Closing an energy window from both sides: 6 electrons in 6 orbitals of borinic acid with its H3–B–O–H5 dihedral at 0°

Borinic acid (BH₃O, SMILES BO), turned about its B–O bond so that the dihedral H3–B–O–H5 is 0° (from 180°). Bond lengths in Å: B–O 1.33; B–H4 1.18. We keep 6 electrons in 6 localized RHF/def2-SVP orbitals, and freeze the other 10. Filled in the mean field: 1 = σ(B–O), 2 = σ(B–H4), 3 = p(O). Empty: 4 = p(B), 5 = σ*(B–O), 6 = σ*(B–H4).

H = Σ h_pq E_pq + ½ Σ (pq|rs)(E_pq E_rs − δ_qr E_ps), where E_pq = a_p†a_q + b_p†b_q, and a and b annihilate up and down electrons. Our bounds are for this finite model, defined by these rounded integrals, with h_pq = h_qp, (pq|rs) = (qp|rs) = (rs|pq) and all others zero. Repulsion integrals under 8 were replaced by their mean field. All energies are in millihartree.
h11 = −3887, h22 = −2427, h33 = −3032, h44 = −2184, h55 = −2213, h66 = −1704, h12 = −70, h15 = 319, h16 = −24, h25 = −117, h26 = −182, h34 = 217, h56 = −79
(11|11) = 889, (11|22) = 334, (11|33) = 669, (11|44) = 455, (11|55) = 647, (11|66) = 375, (22|22) = 643, (22|33) = 273, (22|44) = 399, (22|55) = 373, (22|66) = 588, (33|33) = 686, (33|44) = 399, (33|55) = 513, (33|66) = 302, (44|44) = 472, (44|55) = 447, (44|66) = 417, (55|55) = 550, (55|66) = 402, (66|66) = 587
(13|13) = 86, (14|14) = 15, (15|15) = 137, (16|16) = 9, (24|24) = 32, (25|25) = 22, (26|26) = 133, (34|34) = 74, (35|35) = 27, (45|45) = 38, (46|46) = 28, (56|56) = 27
(11|15) = −149, (11|16) = −9, (11|25) = 39, (11|26) = 69, (11|34) = −86, (11|56) = 10, (22|15) = 45, (22|16) = 16, (22|25) = −10, (22|26) = −48, (22|34) = 42, (22|56) = 25, (33|15) = −136, (33|25) = 29, (33|26) = 45, (33|34) = −130, (44|15) = 18, (44|25) = 9, (44|26) = 73, (44|34) = 22, (55|15) = −57, (55|25) = 22, (55|26) = 70, (55|34) = −31, (66|15) = 45, (66|16) = 11, (66|25) = −9, (66|26) = −38, (66|34) = 39, (66|56) = 16
(12|15) = 9, (12|25) = 8, (12|56) = 9, (13|14) = −8, (13|24) = 12, (13|35) = −19, (13|45) = 38, (13|46) = 10, (14|35) = 18, (14|45) = 10, (15|26) = 14, (15|34) = 77, (16|56) = 13, (23|24) = 8, (24|45) = 17, (24|46) = 27, (25|26) = 12, (25|56) = 17, (26|34) = 11, (26|56) = −13, (45|46) = 15

We want a narrow window on the energy E of the lowest singlet. Is the lower bound or the trial state more at fault? The variational 2-RDM (two-electron reduced density matrix) lower bound, or bootstrap, is a semidefinite program. Its unknowns are the one- and two-body moments (expectation values), and it minimizes ⟨H⟩ under conditions that the true state meets. The moments that it finds, the minimizer, need not be those of any state. They can be taken real, and averaged over spin rotations and the changes of orbitals' signs that leave H unchanged. We start with the sum rules ⟨N⟩ = 6, ⟨E_pq N⟩ = 6⟨E_pq⟩ and ⟨S²⟩ = 0, and with ⟨O†O⟩ ≥ 0 for every O that removes two electrons (the P condition), adds two (Q) or moves one (G). At each step we try further conditions, going on to larger ones, up to a limit, if none gains much. We shortlist them by their results, and from that list keep the cheapest that gains at least three quarters as much as the best. We then try some larger trial states, and take the smallest that would gain more than that condition did. As if full CI were out of reach, we allow at most 148 coefficients.

For orbital 1, say, α1 = a1†a1, β1 = b1†b1, α1′ = 1 − α1, n1 = E11, m1 = 2 − n1, S1 is its spin, and z1, s1 and d1 project on zero, single and double occupation. A configuration lists the number of electrons in each orbital. The upper bound comes from a cheap configuration-interaction (CI) trial state, here CI in the configurations 222000, 202002, 121110, 022020 and 220200, at −11572.284. Its main configurations, with their weights rounded down, are 222000 98.4%, 202002 0.61%, 121110 0.40%, 220200 0.29%, 022020 0.24%. We start from the minimizer's likeliest configuration, and add others, now and later, in order of their gains in perturbation theory. Numbers are computed in floating point unless they are called proved. Proved bounds are rounded outwards. Unproved energies and gains can be off by 1 in their last digit, as we round them so that they add up. Working uses the printed numbers, an expectation value given without working uses the unrounded moments, and a 0 may be a small number rounded.

Step 1. P, Q and G give −11578.736, which leaves a gap of 6.452. We show a few of the moments, rounded, in units of 10⁻⁵. We mostly pick ones that differ a lot from the trial state's, or that a test below depends on.
moment | meaning | trial state | minimizer
m3 | holes in p(O) | 1000 | 2064
n4 | electrons in p(B) | 1000 | 2144
m1n5 | holes in σ(B–O) times electrons in σ*(B–O) | 1372 | 1733
m2n4 | holes in σ(B–H4) times electrons in p(B) | 0 | 1513
m3n5 | holes in p(O) times electrons in σ*(B–O) | 403 | 1052
E43 | an electron from p(O) to p(B) | 0 | 6996
E51E43 | electrons from σ(B–O) to σ*(B–O) and from p(O) to p(B) | −12014 | −14170
Against the trial state, the minimizer changes the terms of H that move no electrons by +11.30. Among the others, it saves most on moving two electrons from σ(B–O) and p(O) to p(B) and σ*(B–O) (−3.40), then an electron from p(O) to p(B) (−2.54), then a pair from p(O) to p(B) (−2.37).
With K = n4 + n5 + n6 electrons excited, ⟨K(K − 1)⟩/⟨K⟩ would be 1 for double excitations alone. It is 1.00 in the trial state and 1.92 in the minimizer, whose excitations come in larger bunches.

Erdahl's T1 condition is ⟨O†O + OO†⟩ ≥ 0 for any sum O of products of three annihilators. The three-body terms cancel. T2 is like T1, but for products of a creator followed by two annihilators. The negative eigenvalues of the whole T1 matrix, over spin orbitals, add up to −5856 in those units, with most weight on products of the orbitals 246 (12%), 135 (10%), 125 (6%) and 346 (5%). Those of T2 add up to −26985, led by 3†26 (4%), 4†15 (3%), 2†24 (3%) and 2†26 (3%).

To find the numbered tests, we scan thousands of simple inequalities at the minimizer, and pick a few that it breaks, favouring short ones with a large estimated gain.

(1) This tests the spins and occupations of σ(B–O), p(O) and σ*(B–O) with the T1 operators u = a1a3b5 and v = b1a3a5, writing (u,v) for ⟨u†v + vu†⟩.
(u,u) = ⟨α1α3β5 + α1′α3′β5′⟩ = ⟨½ n5 + ¼ m1m3 − ¼ m1n5 − ¼ m3n5 + ⅓ S1·S3 − ⅓ S1·S5 − ⅓ S3·S5⟩ = ½(1217) + ¼(616) − ¼(1733) − ¼(1052) + ⅓(−202) − ⅓(−363) − ⅓(148) ≈ 71
(v,v) = ⟨β1α3α5 + β1′α3′α5′⟩ = ⟨½ n5 + ¼ m1m3 − ¼ m1n5 − ¼ m3n5 − ⅓ S1·S3 − ⅓ S1·S5 + ⅓ S3·S5⟩ = ½(1217) + ¼(616) − ¼(1733) − ¼(1052) − ⅓(−202) − ⅓(−363) + ⅓(148) ≈ 304
(u,v) = ⟨−a1†b5†b1a5⟩ = ⟨⅔ S1·S5⟩ = ⅔(−363) = −242
For O = 3u + 2v, (O,O) = 9(71) + 4(304) + 12(−242) = −1049, which is impossible. The trial state gives 1.4.

(2) An odd number of electrons in σ(B–O), p(O) and σ*(B–O) leaves a net spin. With Y = m1 + m3 − n5 − 1 and T = S1 + S3 + S5, Y + 2Tz is odd, so its square is at least 1, and averaging over rotations gives 3Y² + 4T² ≥ 3.
⟨Y²⟩ = ⟨1 − m1 − m3 + 3 n5 + 2 z1 + 2 z3 + 2 d5 + 2 m1m3 − 2 m1n5 − 2 m3n5⟩ = 100000 − 1140 − 2064 + 3(1217) + 2(276) + 2(588) + 2(365) + 2(616) − 2(1733) − 2(1052) = 98567
⟨T²⟩ = ⟨¾ s1 + ¾ s3 + ¾ s5 + 2 S1·S3 + 2 S1·S5 + 2 S3·S5⟩ = ¾(589) + ¾(888) + ¾(486) + 2(−202) + 2(−363) + 2(148) ≈ 638
⟨3Y² + 4T² − 3⟩ = 3(98567) + 4(638) − 300000 = −1747, which is impossible. The trial state gives 0.

Braces limit O to some orbitals. Three sets in braces give the orbitals for each of O's three factors. Doublet or quartet limits O to that spin.
A condition's cost is its number of Lagrange multipliers: one for an equation or inequality, and r(r + 1)/2 for each spin block with r rows, which makes 2034 for P, Q and G. Its least eigenvalue is that of its matrix at the current minimizer, in the moments' units, with a row for each distinct product of operators. Its gain is the rise in the bound when we add it and solve again.
To search for good orbitals for a type of condition, we estimate the gains of many choices, solve with up to three of the most promising, and list the best. Other candidates may just take the orbitals of a numbered test. In all we solve with 12 conditions, and list 7.
condition | cost | least eigenvalue | gain
(2) alone | 1 | – | 0.267
(2) for every choice of orbitals | 20 | – | 0.267
T1 on {1,3,5} | 37 | −98 | 0.283
T1 on {2,3}{4,6}{2,4,6} | 115 | −145 | 0.454
(1) for every choice of orbitals | 120 | – | 0.267
T2 on {2,3,6}†{2,3}{2,6} | 276 | −179 | 0.289
quartet T2 on {1,3,4,5} | 300 | −109 | 0.581
We keep T1 on {2,3}{4,6}{2,4,6}, and the gap falls to 5.998.

We can also lower the upper bound. The trial state has 6 coefficients, one for each spin-adapted configuration, and we try some with more.
trial state | coefficients | fall in energy
the same CI with 221100 and 202200 added | 8 | 2.095
the same CI with 221100, 202200, 120210 and 220020 added | 10 | 2.927
the same CI with 221100, 202200, 120210, 220020, 202011, 112011, 211101 and 021120 added | 16 | 3.717
CI with a fixed number of electrons in each group of orbitals (2 in {1,5}, 2 in {2,6}, 2 in {3,4}) | 37 | 2.815
We move to the same CI with 221100 and 202200 added, at −11574.379, and the gap falls to 3.903.

Step 2. The unit is now 10⁻⁴.
moment | meaning | trial state | minimizer
d5 | σ*(B–O) doubly occupied | 24 | 35
m2m3 | holes in σ(B–H4) times holes in p(O) | 0 | 95
m2n5 | holes in σ(B–H4) times electrons in σ*(B–O) | 0 | 95
E31E54 | electrons from σ(B–O) to p(O) and from p(B) to σ*(B–O) | −112 | −136
E51E43 | electrons from σ(B–O) to σ*(B–O) and from p(O) to p(B) | −1286 | −1397
⟨K(K − 1)⟩/⟨K⟩ is 1.70, against 0.93 in the trial state.

The negative eigenvalues of T1 add up to −411, led by 125 (7%), 126 (6%), 236 (6%) and 145 (5%). Those of T2 add up to −1914, led by 3†26 (3%), 4†26 (3%), 2†24 (3%) and 6†26 (3%).

(3) This tests the amplitude for moving two electrons from σ(B–O) and p(B) to p(O) and σ*(B–O) with the T2 operators u = b5†a1a5, v = b4†a3a5 and w = b5†a3a4.
(u,u) = ⟨α1α5β5′ + α1′α5′β5⟩ = ⟨½ n5 − d5 + ⅔ S1·S5⟩ = ½(122) − 35 + ⅔(−37) ≈ 1.3
(v,v) = ⟨α3β4′α5 + α3′β4α5′⟩ = ⟨½ n5 + ¼ m3n4 − ¼ m3n5 − ¼ n4n5 + ⅓ S3·S4 + ⅓ S3·S5 + ⅓ S4·S5⟩ = ½(122) + ¼(310) − ¼(86) − ¼(88) + ⅓(−57) + ⅓(12) + ⅓(−15) = 75
(w,w) = ⟨α3α4β5′ + α3′α4′β5⟩ = ⟨½ n4 − ¼ m3n4 + ¼ m3n5 − ¼ n4n5 + ⅓ S3·S4 + ⅓ S3·S5 + ⅓ S4·S5⟩ = ½(211) − ¼(310) + ¼(86) − ¼(88) + ⅓(−57) + ⅓(12) + ⅓(−15) = 7.5
(u,v) = ⟨−a3†b5†b4a1⟩ = ⟨−⅓ E31E54 − ⅙ E51E34⟩ = −⅓(−136) − ⅙(179) = 15.5
(u,w) = ⟨a1†a5†a4a3⟩ = ⟨⅙ E13E54 − ⅙ E53E14⟩ = ⅙(−25) − ⅙(−13) = −2
(v,w) = ⟨−a5†b5†b4a4⟩ = ⟨−½ E54²⟩ = −½(33) = −16.5
For O = 3u − v − w, (O,O) = 9(1.3) + 75 + 7.5 − 6(15.5) − 6(−2) + 2(−16.5) = −19.8, which is impossible. The trial state gives 16.

(4) W = S1·S5 − S3·S5 vanishes unless σ*(B–O) has an unpaired electron. If only orbital 1 has one too, W ≥ −¾, and if only 3 has, W ≥ −¼. If both have, W is 0 in the quartet and ±½√3 in the doublets. So, rounding down, W ≥ −⅞ s5.
⟨⅞ s5 + S1·S5 − S3·S5⟩ = −4, which is impossible. The trial state gives 0.5.

We can ask that a few orbitals have a positive reduced density matrix, with only the electron numbers and spins that the other orbitals can complete. Its higher moments are new unknowns, shared with any other condition on those orbitals. A density matrix has a row for each allowed state. Higher moments are chosen to make the least eigenvalue as large as possible, even where kept conditions share them.
We solve with 12 conditions, and list 8.
condition | cost | least eigenvalue | gain
(4) alone | 1 | – | 0.015
(3) with any coefficients | 6 | −2.2 | 0.036
quartet T2 on {1,2,5} | 45 | −4.5 | 0.042
density matrix of {1,3,5} | 105 | −0.28 | 0.043
T2 on {1,2,5,6}†{2}{3,4} | 172 | −8.8 | 0.143
quartet T1 | 210 | −6.7 | 0.210
quartet T2 on {1,3,4,5} | 300 | −6.0 | 0.283
density matrix of {1,3,4,5} | 860 | −0.24 | 0.421
We keep the density matrix of {1,3,4,5}, and the gap falls to 3.482.

trial state | coefficients | fall in energy
CI with no singly occupied orbital (DOCI) | 20 | −8.849
CISD (up to two electrons moved from 222000) | 55 | 1.438
CI with at most two singly occupied orbitals | 110 | −7.896
CISDT (up to three electrons moved from 222000) | 120 | 2.082
We move to CISD (up to two electrons moved from 222000), at −11575.817, and the gap falls to 2.044.

Step 3.
moment | meaning | trial state | minimizer
z2 | σ(B–H4) empty | 69 | 77
m1n6 | holes in σ(B–O) times electrons in σ*(B–H4) | 1 | 69
m2m3 | holes in σ(B–H4) times holes in p(O) | 2 | 89
n4n6 | electrons in p(B) times electrons in σ*(B–H4) | 1 | 90
E51E43 | electrons from σ(B–O) to σ*(B–O) and from p(O) to p(B) | −1299 | −1383
Against the trial state, the minimizer changes the terms of H that move no electrons by +5.19. Among the others, it saves most on moving two electrons from σ(B–O) and p(O) to p(B) and σ*(B–O) (−1.26), then a pair from p(O) to p(B) (−1.22), then an electron from σ(B–O) to σ*(B–O) (−1.13).
⟨K(K − 1)⟩/⟨K⟩ is 1.64, against 0.93 in the trial state.

The negative eigenvalues of T1 add up to −255, led by 246 (9%), 126 (7%), 266 (6%) and 236 (6%). Those of T2 add up to −1243, led by 3†26 (4%), 6†26 (4%), 2†26 (3%) and 4†26 (3%).

(5) This tests the amplitude for moving an electron from σ(B–H4) to σ*(B–O) with the T2 operators u = b2†a2a3, v = b2†a3a5 and w = b6†a2a4.
(u,u) = ⟨α2β2′α3 + α2′β2α3′⟩ = ⟨½ m2 − z2 + ⅔ S2·S3⟩ = 0.3
(v,v) = ⟨β2′α3α5 + β2α3′α5′⟩ = ⟨½ m3 − ¼ m2m3 + ¼ m2n5 − ¼ m3n5 + ⅓ S2·S3 + ⅓ S2·S5 + ⅓ S3·S5⟩ = 79.3
(w,w) = ⟨α2α4β6′ + α2′α4′β6⟩ = ⟨½ n4 − ¼ m2n4 + ¼ m2n6 − ¼ n4n6 + ⅓ S2·S4 + ⅓ S2·S6 + ⅓ S4·S6⟩ = 118.4
(u,v) = ⟨−a5†a2β2′ + a5†a2α3′⟩ = ⟨−½ E52m2 + ⅙ E52m3 + ⅙ E53E32⟩ = 11.1
(u,w) = ⟨−a3†b6†b2a4⟩ = ⟨−⅙ E32E64 − ⅓ E62E34⟩ = −10.1
(v,w) = 0
For O = 10u − v + w, (O,O) = 100(0.3) + 79.3 + 118.4 − 20(11.1) + 20(−10.1) − 2(0) ≈ −196, which is impossible. The trial state gives 91.

(6) This tests the amplitude for moving an electron from σ(B–O) to σ*(B–H4) with the T1 operators u = b1a2a6, v = a2a6b6 and w = a2a5b5.
(u,u) = ⟨β1α2α6 + β1′α2′α6′⟩ = ⟨½ n6 + ¼ m1m2 − ¼ m1n6 − ¼ m2n6 − ⅓ S1·S2 − ⅓ S1·S6 + ⅓ S2·S6⟩ = ½(139) + ¼(73) − ¼(69) − ¼(276) − ⅓(1) − ⅓(0) + ⅓(−1) ≈ 0.8
(v,v) = ⟨α2α6β6 + α2′α6′β6′⟩ = ⟨½ m2 + d6 − ½ m2n6⟩ = ½(156) + 67 − ½(276) = 7
(w,w) = ⟨α2α5β5 + α2′α5′β5′⟩ = ⟨½ m2 + d5 − ½ m2n5⟩ = ½(156) + 31 − ½(75) = 71.5
(u,v) = ⟨−b6†b1α2′ + b6†b1α6⟩ = ⟨½ E61n6 − ⅓ E61m2 + ⅙ E62E21⟩ = ½(−1) − ⅓(21) + ⅙(11) ≈ −5.7
(u,w) = ⟨a5†b5†b1a6⟩ = ⟨½ E51E56⟩ = ½(2) = 1
(v,w) = ⟨a6†b6†b5a5⟩ = ⟨½ E65²⟩ = ½(29) = 14.5
For O = 6u + 4v − w, (O,O) = 36(0.8) + 16(7) + 71.5 + 48(−5.7) − 12(1) − 8(14.5) ≈ −189, which is impossible. The trial state gives 157.

We solve with 13 conditions, and list 8.
condition | cost | least eigenvalue | gain
(5) with any coefficients | 6 | −2.1 | 0.044
T1 on {2}{5,6}{1,5,6} | 42 | −7.1 | 0.041
T2 on {2,6}†{2,5}{3,4} | 172 | −2.2 | 0.053
quartet T1 | 210 | −4.5 | 0.141
quartet T2 on {1,3,4,5} | 300 | 0.01 | 0.000
doublet T2 on {1,5,6}†{2,6}{1,2,5,6} | 666 | −9.1 | 0.240
T1 on {1,2}{3,4,5,6}{2,3,4,5,6} | 1126 | −13 | 0.456
T2 on {1,2,4,5}†{2,6}{3,4,6} | 1200 | −7.7 | 0.204
The last addition has cut the gain of quartet T2 on {1,3,4,5} from 0.283 to 0.000. We keep T1 on {1,2}{3,4,5,6}{2,3,4,5,6}, and the gap falls to 1.588.

trial state | coefficients | fall in energy
the same CI with 120210, 101112 and 021120 added | 59 | 0.689
the same CI with 120210, 101112, 021120, 020220, 002022, 200202, 201102 and 210210 added | 64 | 0.931
multireference CISD (up to two electrons moved from 222000 or 202002) | 85 | 0.304
CISDT (up to three electrons moved from 222000) | 120 | 0.644
We move to the same CI with 120210, 101112 and 021120 added, at −11576.506, and the gap falls to 0.899.

Step 4.
moment | meaning | trial state | minimizer
z2 | σ(B–H4) empty | 70 | 74
m2n5 | holes in σ(B–H4) times electrons in σ*(B–O) | 8 | 51
n5n6 | electrons in σ*(B–O) times electrons in σ*(B–H4) | 3 | 41
E43² | a pair from p(O) to p(B) | −1291 | −1366
E51² | a pair from σ(B–O) to σ*(B–O) | −956 | −993
⟨K(K − 1)⟩/⟨K⟩ is 1.20, against 0.96 in the trial state.

The negative eigenvalues of T1 add up to −62, led by 345 (9%), 344 (9%), 226 (8%) and 246 (7%). Those of T2 add up to −419, led by 4†26 (4%), 6†26 (4%), 5†26 (4%) and 2†24 (4%).

(7) This tests the amplitude for moving an electron from σ(B–H4) to σ*(B–O) with the T2 operators u = b2†a2a6, v = b5†a2a6 and w = b6†a2a5.
(u,u) = ⟨α2β2′α6 + α2′β2α6′⟩ = ⟨½ m2 − z2 + ⅔ S2·S6⟩ = ½(153) − 74 + ⅔(−2) ≈ 1.2
(v,v) = ⟨α2β5′α6 + α2′β5α6′⟩ = ⟨½ n6 + ¼ m2n5 − ¼ m2n6 − ¼ n5n6 + ⅓ S2·S5 + ⅓ S2·S6 + ⅓ S5·S6⟩ = ½(134) + ¼(51) − ¼(264) − ¼(41) + ⅓(0) + ⅓(−2) + ⅓(0) ≈ 2.8
(w,w) = ⟨α2α5β6′ + α2′α5′β6⟩ = ⟨½ n5 − ¼ m2n5 + ¼ m2n6 − ¼ n5n6 + ⅓ S2·S5 + ⅓ S2·S6 + ⅓ S5·S6⟩ = ½(116) − ¼(51) + ¼(264) − ¼(41) + ⅓(0) + ⅓(−2) + ⅓(0) ≈ 100
(u,v) = ⟨b5†b2α2′ − b5†b2α6⟩ = ⟨½ E52m2 − ⅓ E52n6 − ⅙ E62E56⟩ = ½(−3) − ⅓(4) − ⅙(−1) ≈ −2.7
(u,w) = ⟨−a6†b6†b2a5⟩ = ⟨−½ E62E65⟩ = −½(−2) = 1
(v,w) = ⟨−a6†b6†b5a5⟩ = ⟨−½ E65²⟩ = −½(25) = −12.5
For O = 7u + 7v + w, (O,O) = 49(1.2) + 49(2.8) + 100 + 98(−2.7) + 14(1) + 14(−12.5) ≈ −130, which is impossible. The trial state gives 65. Mixing in 130/195 ≈ 67% of the trial state would repair it, so alone it can close at most that much of the gap.

T2′ extends T2 by letting each of its two squares add its own single annihilators, on any of the same orbitals, to O.
We solve with 15 conditions, and list 9. From a long list like this one we also drop some at random, but never the best of all.
condition | cost | least eigenvalue | gain
(7) alone | 1 | – | 0.007
(7) with any coefficients | 6 | −1.5 | 0.008
doublet T2 on {1,5,6}†{2,6}{1,2,5,6} | 666 | −1.8 | 0.028
T2 on {2,5,6}†{1,2,5}{1,2,5,6} | 1206 | −2.8 | 0.101
doublet T2 on {1,2,5,6}†{1,2,5}{1,2,6} | 1596 | −3.2 | 0.096
T1 on {1,2,4}{1,3,6}{2,3,4,5,6} | 1602 | −4.7 | 0.100
density matrices of {2,3,5,6} and {2,4,5,6} | 1720 | −0.22 | 0.286
T2′ on {1,2,5,6}†{1,2,6}{1,2,5,6} | 2646 | −4.6 | 0.137
all of T1 | 2695 | −5.9 | 0.260
We keep the density matrices of {2,3,5,6} and {2,4,5,6}, and the gap falls to 0.613.

trial state | coefficients | fall in energy
the same CI with 200202, 002022 and 020220 added | 62 | 0.186
the same CI with 200202, 002022, 020220, 201102, 210210, 011121, 002220 and 110211 added | 69 | 0.264
The condition gained more, so the trial state stays.

We stop here, at our limit of four steps.

These four additions cost 3821. Leaving out each addition in turn would lose 0.000, 0.180, 0.050 and 0.286. So T1 on {2,3}{4,6}{2,4,6} could now be dropped. For comparison, with the last trial state, P, Q and G would leave 0.739 with all of T1 at a cost of 2695, or 0.344 with all of T2′ at a cost of 30201.

For the conditions that we kept, the Lagrange multipliers write H as a constant plus terms with nonnegative expectation values (a sum-of-squares certificate, too long to print). Rounding them and the trial state, checking in exact arithmetic and rounding the result outwards proves −11577.120 ≤ E ≤ −11576.505.
Evaluating the certificate in the trial state shows where the remaining gap is, rounded so as to add up: 0.048 in P, 0.041 in Q, 0.326 in G, 0.053 in the density matrix of {1,3,4,5}, 0.050 in T1 on {1,2}{3,4,5,6}{2,3,4,5,6} and 0.095 in the density matrices of {2,3,5,6} and {2,4,5,6}. The other condition has under 0.001. Full CI, which is affordable here, gives −11576.826, so 0.320 of the gap is the trial state's own error.